Torsional levels of furan-2-carbaldehyde

Let φ be the O–C–C–O dihedral angle of furan-2-carbaldehyde (SMILES O=Cc1ccco1). In cm⁻¹, on 2π-periodic functions,

H = −(d/dφ)F(d/dφ) + V, F = 2.05 + 0.11 cos 2φ,
V = 1922 + 152 cos φ − 1885 cos 2φ − 64 cos 3φ + 51 cos 4φ.

V was fitted to MP2/def2-TZVP energies along a relaxed scan (rms error 6 cm⁻¹), and F to the inverse reduced moment of inertia; the rounded numbers define H. Let E₀ < E₁ < … be the levels whose states are even in φ. Bound the ground level E₀ and the spacings above it, and find what they prove about the shape of furan-2-carbaldehyde. All claims are about this model, not about experiment.

Bounds, including derived ones, the tabulated min U and any figure marked "at least", are rounded outwards (lower ones down, upper ones up). Percentages come from the printed numbers.

Between 0° and 180°, V peaks at 88° (3865.1). The well at 0° has V = 176.000 and V″ = 7148.00, so its harmonic quantum is √(2·2.16000·7148.00) = 175.725 and its harmonic ground level 263.863. The well at 180° has V = 0.000 and V″ = 6300.00, so its harmonic quantum is √(2·2.16000·6300.00) = 164.973 and its harmonic ground level 82.487.

For any S(φ), Barta's inequality with exp S gives E₀ ≥ min U, where U = V − (FS′)′ − FS′². A cosine series S makes U a polynomial in cos φ, whose minimum is checked by Sturm's theorem.

S = −37.9 cos φ gives U ≈ 489.181 + 76.389 cos φ − 491.682 cos 2φ − 70.254 cos 3φ + 90.501 cos 4φ, with the minima 94 at 0° and 81.764 at 174°.

S = −39.84 cos φ − 0.48 cos 2φ gives a U with the minima 81.845 at 15° and 81.820 at 174°.

S = −42.728843 cos φ − 0.3437883 cos 2φ + 0.373767 cos 3φ gives a U with the minima 88 at 0°, 82.057945 at 169° and 82.057939 at 180°.

cosines in S | best min U found | distance to the upper bound 82.058383, relative to the zero-point energy 82.1 | time
1 | 81.76 | 0.36% | 70 ms
2 | 81.82 | 0.29% | 100 ms
3 | 82.05793 | 0.00055% | 200 ms

Excited levels need another argument. Keep cos mφ for m ≤ M. Within the omitted waves H ≥ 1.94m², and only the first 4 of them couple back, so a finite matrix bounds every level from below. That floor passes E₁ only from m ≈ √(263.3/1.94) = 11.6. The upper ends are Ritz values, and the results after this table use M = 40. Rows that would repeat the one above are left out.

M | E₀ | E₁ | time
8 | [−333, 112] | [−254, 299] | 7 ms
16 | [61, 83] | [92, 264] | 10 ms
24 | [82.05828, 82.05843] | [263.27672, 263.27720] | 20 ms
32 | [82.058382, 82.058383] | [263.277070, 263.277071] | 30 ms

In this table Barta's bound with 3 cosines is passed at M = 24. The lowest harmonic level, 82.487, is too high by at least 0.42.

With E₁ in [263.277070, 263.277071], the spacing E₁ − E₀ is 181.21 to 181.22. The same truncation works in the other sector, where the bounds are subtracted before rounding. Among sin mφ, the lowest level is 163.67 to 163.68 above E₀. E₀ is about 3783.0 below the lowest peak, at 88°.

Which levels belong to the well at 0°? A Ritz vector's residual, over the certified distance to the neighbouring levels, bounds the error in any probability (Davis–Kahan), here by 3×10⁻⁸. The weights from 0° to 88°, with its symmetric images, are:

level | energy | weight
E₀ | [82.058382, 82.058383] | ≤ 0.001
E₁ | [263.277070, 263.277071] | ≥ 0.999

So E₁ is the first of these levels to lie mostly in that range, and it is below the well's rim, 3865.1. That conformer of furan-2-carbaldehyde is 181.21 to 181.22 cm⁻¹ above the ground level. Against the well at 180°, the minima alone would say 176.00, and the harmonic levels 181.38.

Gaps and ratios use the printed bounds unless stated. Intermediate decimals and uncertified values are each rounded from full precision, but the harmonic levels and the differences between wells use the printed ones.